One electron on the bare nuclei of thiourea

The 8 nuclei of CH₄N₂S are fixed by this idealized Z-matrix, in bohr and degrees:
N1
C2 N1 2.55
N3 C2 2.55 N1 114
S4 C2 3.1 N1 123 N3 180
H5 N1 1.9 C2 118 N3 −30
H6 N1 1.9 C2 116 N3 −170
H7 N3 1.9 C2 118 N1 −30
H8 N3 1.9 C2 116 N1 −170
One nonrelativistic electron in ℝ³ has H = −½Δ − Σ Zᵢ/rᵢ in atomic units. We enclose the deepest levels of this ion, CH₄N₂S³⁹⁺.

Bounds are rounded outwards (lower ones down, upper ones up). Percentages come from the printed numbers.

Near a nucleus Z, the other 7 attract by Φ + U₁ + U₂ + …, where the multipole Uₗ has the angular mean square (Mₗrˡ)²/(2l+1), so M₁ is the field. Its 1s level should be near e = −Z²/2 − Φ. Distances are shown rounded, but all sums use them unrounded.
S4: Φ = 2×7/4.97 + 6/3.1 + 2×1/6.59 + 2×1/5.16 ≈ 5.442, so e ≈ −133.442. The fields, 0.62 from C2, 0.28 from N1, 0.28 from N3, 0.038 from H6 and 3 more, combine to M₁ = 1.23; M₂ = 0.293 and M₃ = 0.077.

Cutting space into disjoint balls and their exterior, with Neumann conditions, lowers every level. For a nucleus alone in a ball of radius d, the slopes of hydrogen's regular s and p solutions at Zd give floors, in units of Z²: S (d = 1) has its first two levels above −0.501×256 and −0.126×256; N (d = 0.7) has no level under −0.508×49; C (d = 0.7) has no level under −0.522×36; H (d = 0.5) has no level under −3.056. In S4's ball the others attract by at most Σ Z/(distance − 1) ≈ 2×7/3.97 + 6/2.1 + 2×1/5.59 + 2×1/4.16, which rounds up to 7.3. The exterior's potential is harmonic, so it is lowest on some ball's surface. For each ball, here are that attraction, the floors under its first two levels, and the floor under the potential on its surface.
ball | others | first | second | surface
N1, N3 | 11.1 | −36.0 | – | −21.1
C2 | 15.6 | −34.4 | – | −24.2
S4 | 7.3 | −135.6 | −39.6 | −23.3
H6 (the worst H) | 12.3 | −15.4 | – | −14.3
So at most one level lies under ρ = −39.6, set by S4's second level, and the ground energy is at least −135.6, against −800 for the united atom. The balls tried give no ρ a full hartree above the 1s levels of C and N, so those aren't enclosed.

With that count, Temple's lower bound lies about σ²/(−39.6 − e) under the energy of a trial function with variance σ². A plain 1s has σ² ≈ M₁²/Z² + 9M₂²/2Z⁴ + 45M₃²/Z⁶. The factor 1 + Σ Uₗ(1/(lZ²) + r/((l+1)Z)), over l ≤ L, cancels those multipoles and gains about 9M₁²/4Z⁴ + 15M₂²/2Z⁶ + 525M₃²/8Z⁸.
S4: σ² ≈ 1.23²/256 + 0.293²/14564 + 0.077²/372827 ≈ 0.0059, and with every remainder bounded it is at most 0.0060, costing 0.0060/93.8 = 6.4×10⁻⁵. Polarizing gains 5.2×10⁻⁵ + 3.8×10⁻⁸ + 9.1×10⁻¹¹, and leaves σ² ≤ 6.4×10⁻⁶, 3.8×10⁻⁸, 2.0×10⁻⁸ for L = 1, 2, 3.

Temple's and Ritz's bounds take 70 ms of interval arithmetic. The table has the level's enclosure without polarization, its widths before rounding as L grows, and the best enclosure.
level | near | L=0 | widths at L=1, 2, 3 | best | width/Φ
1 | S4 | [−133.442021, −133.441957] | 7×10⁻⁸, 4×10⁻¹⁰, 2×10⁻¹⁰ | [−133.442009594, −133.442009593] | 2×10⁻⁸%

To more digits S4's e is in [−133.4419576, −133.4419575], so level 1 lies between 5.19×10⁻⁵ and 5.21×10⁻⁵ below it. The balls' −135.6 was 1.6% too low.